Ising model on the hexagonal lattice of chains: how to share the energy among clusters

The infinite hexagonal lattice of chains consists of the integer points (x, y, z), with metric R² = 3x² + 3xy + 3y² + 2z². Each site has a spin σ = ±1, and H = Σ J σᵢσⱼ − Σ h σᵢ, counting each pair once, with couplings labelled by symmetry class.

class | R² | example | pairs per site
1 | 2 | (0,0,0) to (0,0,1) | 1
2 | 3 | (0,0,0) to (1,0,0) | 3
3 | 5 | (0,0,0) to (1,0,1) | 6
4 | 8 | (0,0,0) to (0,0,2) | 1

Bound the ground-state energy per site, E₀, for (J₁, J₂, J₃, J₄, h) = (6, 2, −2, 1, 10), (3, 1, 2, 2, 12) and (6, −1, −2, −1, 1).

With spatial averages M = ⟨σ⟩ and C = ⟨σᵢσⱼ⟩, the energy per site is E = J₁C₁ + 3J₂C₂ + 6J₃C₃ + J₄C₄ − hM. If a cluster's energy ε averages to E over its symmetry images, then E₀ ≥ min ε. Equal shares divide each coefficient by the number of such terms in the cluster. Optimized shares, from a linear program, move weight between terms that are congruent under the lattice's symmetries. Consistent marginals also allow differences of congruent products that are not in H, which average to zero too. Every bound is checked exactly on all states. The clusters need not be nested, and a site's letter also stands for its value.

sites | cluster | terms in M, C₁, C₂, C₃, C₄ | states up to symmetry
6 | a (0,0,−1), b (1,−1,0), c (−1,0,0), d (0,0,0), e (0,1,0), f (0,0,1) | 6, 2, 3, 6, 1 | 24
9 | a (0,0,−1), b (0,−1,0), c (1,−1,0), d (−1,0,0), e (0,0,0), f (1,0,0), g (−1,1,0), k (0,1,0), l (0,0,1) | 9, 2, 12, 12, 1 | 78
11 | a (0,0,−2), b (0,0,−1), c (0,−1,0), d (1,−1,0), e (−1,0,0), f (0,0,0), g (1,0,0), k (−1,1,0), l (0,1,0), m (0,0,1), o (0,0,2) | 11, 4, 12, 12, 3 | 260
12 | a (0,0,−1), b (1,0,−1), c (0,1,−1), d (1,−1,0), e (0,0,0), f (1,0,0), g (−1,1,0), k (0,1,0), l (1,1,0), m (0,0,1), o (1,0,1), p (0,1,1) | 12, 6, 15, 24, 3 | 484

The 6-site cluster can be checked by hand. The table below lists its states up to symmetry, with their sums of the terms in M, C₁, C₂, C₃, C₄, and their energies.
For (6, 2, −2, 1, 10), equal shares for (M, C₁, C₂, C₃, C₄) are (−5/3, 3, 2, −2, 1), which gives ε₁ ≥ −89/3. Adding (5/3)(a + f) − (10/3)d, which averages to 0, gives ε₁′ ≥ −23.
For (3, 1, 2, 2, 12), equal shares are (−2, 3/2, 1, 2, 2), which gives ε₂ ≥ −14. Adding −(9/10)(a + f) + (1/15)(b + c + e) + (8/5)d, which averages to 0, gives ε₂′ ≥ −52/5.
For (6, −1, −2, −1, 1), equal shares are (−1/6, 3, −1, −2, −1), which gives ε₃ ≥ −50/3. Adding (1/6)(a + f) − (1/3)d, which averages to 0, gives ε₃′ ≥ −16.

abcdef | sums of its terms | 3ε₁ | 3ε₁′ | 2ε₂ | 15ε₂′ | 6ε₃ | 3ε₃′
++++++ | 6, 2, 3, 6, 1 | −27 | −27 | 16 | 120 | −66 | −33
+++++− | 4, 0, 3, 0, −1 | −5 | −15 | −14 | −78 | −16 | −9
++++−+ | 4, 2, 1, 2, 1 | −5 | −5 | 4 | 28 | −4 | −2
++++−− | 2, 0, 1, 0, −1 | −7 | −17 | −10 | −50 | −2 | −2
+++−++ | 4, −2, −3, 6, 1 | −89 | −69 | 0 | −48 | −100 | −48
+++−+− | 2, 0, −3, 0, −1 | −31 | −21 | −18 | −156 | 22 | 12
+++−−+ | 2, −2, −1, 2, 1 | −43 | −23 | −4 | −80 | −62 | −29
+++−−− | 0, 0, −1, 0, −1 | −9 | 1 | −6 | −68 | 12 | 7
++−+−+ | 2, 2, −1, −2, 1 | 17 | 17 | −8 | −64 | 58 | 29
++−+−− | 0, 0, −1, 0, −1 | −9 | −19 | −6 | −22 | 12 | 5
++−−−+ | 0, −2, 1, −2, 1 | 3 | 23 | −8 | −112 | −24 | −10
++−−−− | −2, 0, 1, 0, −1 | 13 | 23 | 6 | 20 | 2 | 2
+−−+−+ | 0, 2, −3, −6, 1 | 39 | 39 | −20 | −156 | 120 | 60
+−−+−− | −2, 0, −3, 0, −1 | −11 | −21 | −2 | 6 | 26 | 12
+−−−−+ | −2, −2, 3, −6, 1 | 49 | 69 | −12 | −144 | 14 | 9
+−−−−− | −4, 0, 3, 0, −1 | 35 | 45 | 18 | 108 | −8 | −3
−++++− | 2, −2, 3, −6, 1 | 29 | 9 | −28 | −156 | 10 | 3
−+++−− | 0, −2, 1, −2, 1 | 3 | −17 | −8 | −8 | −24 | −14
−++−+− | 0, 2, −3, −6, 1 | 39 | 39 | −20 | −144 | 120 | 60
−++−−− | −2, 2, −1, −2, 1 | 37 | 37 | 8 | 64 | 62 | 31
−+−+−− | −2, −2, −1, 2, 1 | −23 | −43 | 12 | 140 | −58 | −31
−+−−−− | −4, 2, 1, 2, 1 | 35 | 35 | 36 | 272 | 4 | 2
−−−+−− | −4, −2, −3, 6, 1 | −49 | −69 | 32 | 288 | −92 | −48
−−−−−− | −6, 2, 3, 6, 1 | 33 | 33 | 64 | 480 | −54 | −27

For (6, 2, −2, 1, 10), take σ = −1 only where x − y − z ≡ 0 mod 3 (3-site cell). Its moments (M, C₁, C₂, C₃, C₄) are (1/3, −1/3, −1/3, 1/3, −1/3), so E₀ ≤ −35/3. The table gives a lowest state of each cluster under equal shares, and its lower bounds. Gaps, in brackets, are relative to the ordering energy (a uniformly random configuration’s energy minus this one’s), 35/3. Consistent marginals gain nothing over optimized shares on these clusters.

sites | lowest state | equal | optimized
6 | +++−++ | −89/3 (154%) | −23 (97%)
9 | ++++−++++ | −223/9 (112%) | −35/3
11 | −++++−++++− | −237/11 (85%) | −35/3
12 | ++−+−−+++++− | −43/3 (23%) | −35/3

So E₀ = −35/3. On 6 sites equal shares pick +++−++, which, averaged over the cluster's symmetries, gives ⟨d⟩ = −1 but ⟨a⟩ = 1, although these are congruent.

For (3, 1, 2, 2, 12), take σ = −1 only where z ≡ 0 mod 2 (2-site cell). Its moments are (0, −1, 1, −1, 1), so E₀ ≤ −10. Gaps, in brackets, are relative to the ordering energy, 10. Consistent marginals gain nothing over optimized shares on these clusters. An entry “same” repeats the bound to its left.

sites | lowest state | equal | optimized
6 | −++++− | −14 (40%) | −52/5 (4.0%)
9 | −+++++++− | −50/3 (67%) | −10
11 | +−+++−+++−+ | −598/33 (81%) | −10
12 | +++−−−−−−+++ | −10 | same

So E₀ = −10.

For (6, −1, −2, −1, 1), take σ = +1 everywhere. Its moments are (1, 1, 1, 1, 1), so E₀ ≤ −11. Gaps, in brackets, are relative to the ordering energy, 11. Consistent marginals gain nothing over optimized shares on these clusters.

sites | lowest state | equal | optimized
6 | +++−++ | −50/3 (52%) | −16 (45%)
9 | ++++−++++ | −178/9 (80%) | −11
11 | −++++−++++− | −214/11 (77%) | −11
12 | ++++++++++++ | −11 | same

So E₀ = −11.

The linear programs for the two largest clusters took 0.1 s on 11 sites and 0.2 s on 12 sites.